⁴⁴Ca in the f7/2–p3/2–p1/2–f5/2 shell model with a surface delta force, spin 5

⁴⁴Ca is modelled as four neutrons outside an inert ⁴⁰Ca core, in the finite basis of the orbits 0f7/2, 1p3/2, 1p1/2 and 0f5/2 at ε = 0, 2.1, 4 and 6.5 MeV. They interact only through the surface delta force −4πA δ(Ω₁₂), with all radial integrals set to 1 and A = 0.4 MeV. Bound E, the lowest of the 75 levels with spin I = 5.

Bounds are rounded outwards (lower ones down, upper ones up). Gaps come from the printed numbers.

Some diagonal elements of the interaction V, in MeV:
f7/2–f7/2, J = 0, 2, 4, 6: −1.60, −0.38, −0.19, −0.09
f7/2–p3/2, J = 2…5: −0.82, 0, −0.25, 0
f7/2–p1/2, J = 3, 4: 0, −0.36
p3/2–p3/2, J = 0, 2: −0.80, −0.16
p3/2–p1/2, J = 1, 2: 0, −0.32
p1/2–p1/2, J = 0: −0.40
Between J = 0 pairs in f7/2, p3/2, p1/2, f5/2, V ≈ [−1.60, −1.13, −0.80, −1.39; −1.13, −0.80, −0.57, −0.98; −0.80, −0.57, −0.40, −0.69; −1.39, −0.98, −0.69, −1.20].

Average over all determinants of (f7/2)⁴. Pair counts times means of the unrounded V are 6·(−0.229) for f7/2–f7/2. With Σε = 0, this centroid, taken without regard to spin, is −1.37.

H is the sum over 6 pairs of V + (ε₁ + ε₂)/3, whose lowest eigenvalues are at least −2.812 (J = 0), −1.439 (J = 2), −0.516 (J = 4) and −0.124 (J = 6). So E ≥ 6·(−2.812) ≥ −16.88. By Yang's bound one pair state holds at most 4·18/(2·20) = 9/5 pairs, so filling the multiplets gives E ≥ (9/5)·(−2.812) + (21/5)·(−1.439) ≥ −11.11.

Minimizing ⟨H⟩ over two-body density matrices that obey necessary conditions gives a lower bound. Coupled to good angular momentum, the matrix has 94 entries, with ⟨I²⟩ = 30 (which fixes the spin only on average). D, Q and G require ⟨O†O⟩ ≥ 0 for O = aa, a†a† and a†a, and T1 and T2 require ⟨O†O + OO†⟩ ≥ 0 for a†a†a† and a†a†a, in blocks labelled by the rank of O. Where a row's optimum clearly violates a block not yet imposed, one is named.
conditions | blocks, largest size | E ≥ | gap | violated eigenvalue | time
D | 7, 8 | −7.80 | 157% | G(3): −0.41 | 30 ms
DQ | 14, 8 | −7.80 | 157% | G(3): −0.41 | 40 ms
DG | 15, 13 | −3.41 | 47% | T2(3/2): −0.14 | 60 ms
DQG | 22, 13 | −3.41 | 47% | T2(3/2): −0.14 | 80 ms
+T1 | 31, 28 | −3.39 | 47% | T2(3/2): −0.083 | 0.2 s
+T2 | 41, 89 | −3.05 | 38% | – | 2 s
From above, diagonalization (199 states, 20 ms) gives −1.53. So −3.05 ≤ E ≤ −1.53 MeV, with the lower bound from the +T2 row, whose own certificate isn't printed. Gaps to that upper bound are shares of 4.00 MeV, the depth of V's lowest eigenvalue.

In the trial state, the DQG certificate's squares make up its gap of 1.88 MeV (G 98%, D 2%). Of its 8 G blocks, these matter most. Listed, from unrounded values, are the lowest eigenvalue at the DQ optimum, the MeV lost if the block is dropped, its squares' value in the trial state, and the main transitions in its leading square.
block | eigenvalue | loss | value | transitions
(3) | −0.41 | 1.2 | 1.11 | 20% f5/2→f7/2, 17% p1/2→f7/2, 12% f5/2→p3/2
(5) | −0.14 | 0.26 | 0.48 | 45% f5/2→f7/2, 24% p3/2→f7/2, 23% f7/2→f7/2
(1) | −0.23 | 0.21 | 0.10 | 41% f5/2→p3/2, 35% f5/2→f7/2, 7% p1/2→p3/2
(2) | −0.17 | 0.051 | 0.13 | 39% f5/2→p3/2, 15% f5/2→p1/2, 15% p1/2→p3/2

The orbits' occupations (uncertified), and the number of pairs in the fullest J = 0 state:
optimum | f7/2 | p3/2 | p1/2 | f5/2 | pairs
DQ | 3.21 | 0.45 | 0.14 | 0.20 | 2.71
DQG | 3.70 | 0.21 | 0.04 | 0.05 | 1.19
+T1 | 3.67 | 0.23 | 0.04 | 0.06 | 1.11
+T2 | 3.78 | 0.15 | 0.03 | 0.04 | 0.92
diagonalization | 3.83 | 0.13 | 0.02 | 0.01 | 0.002

With ⟨H⟩ ≤ −1.53 added, the last rung proves that the lowest state has, on average, 2.69 to 4.00 nucleons in f7/2, 0.00 to 1.18 in p3/2, 0.00 to 0.54 in p1/2 and 0.00 to 0.46 in f5/2.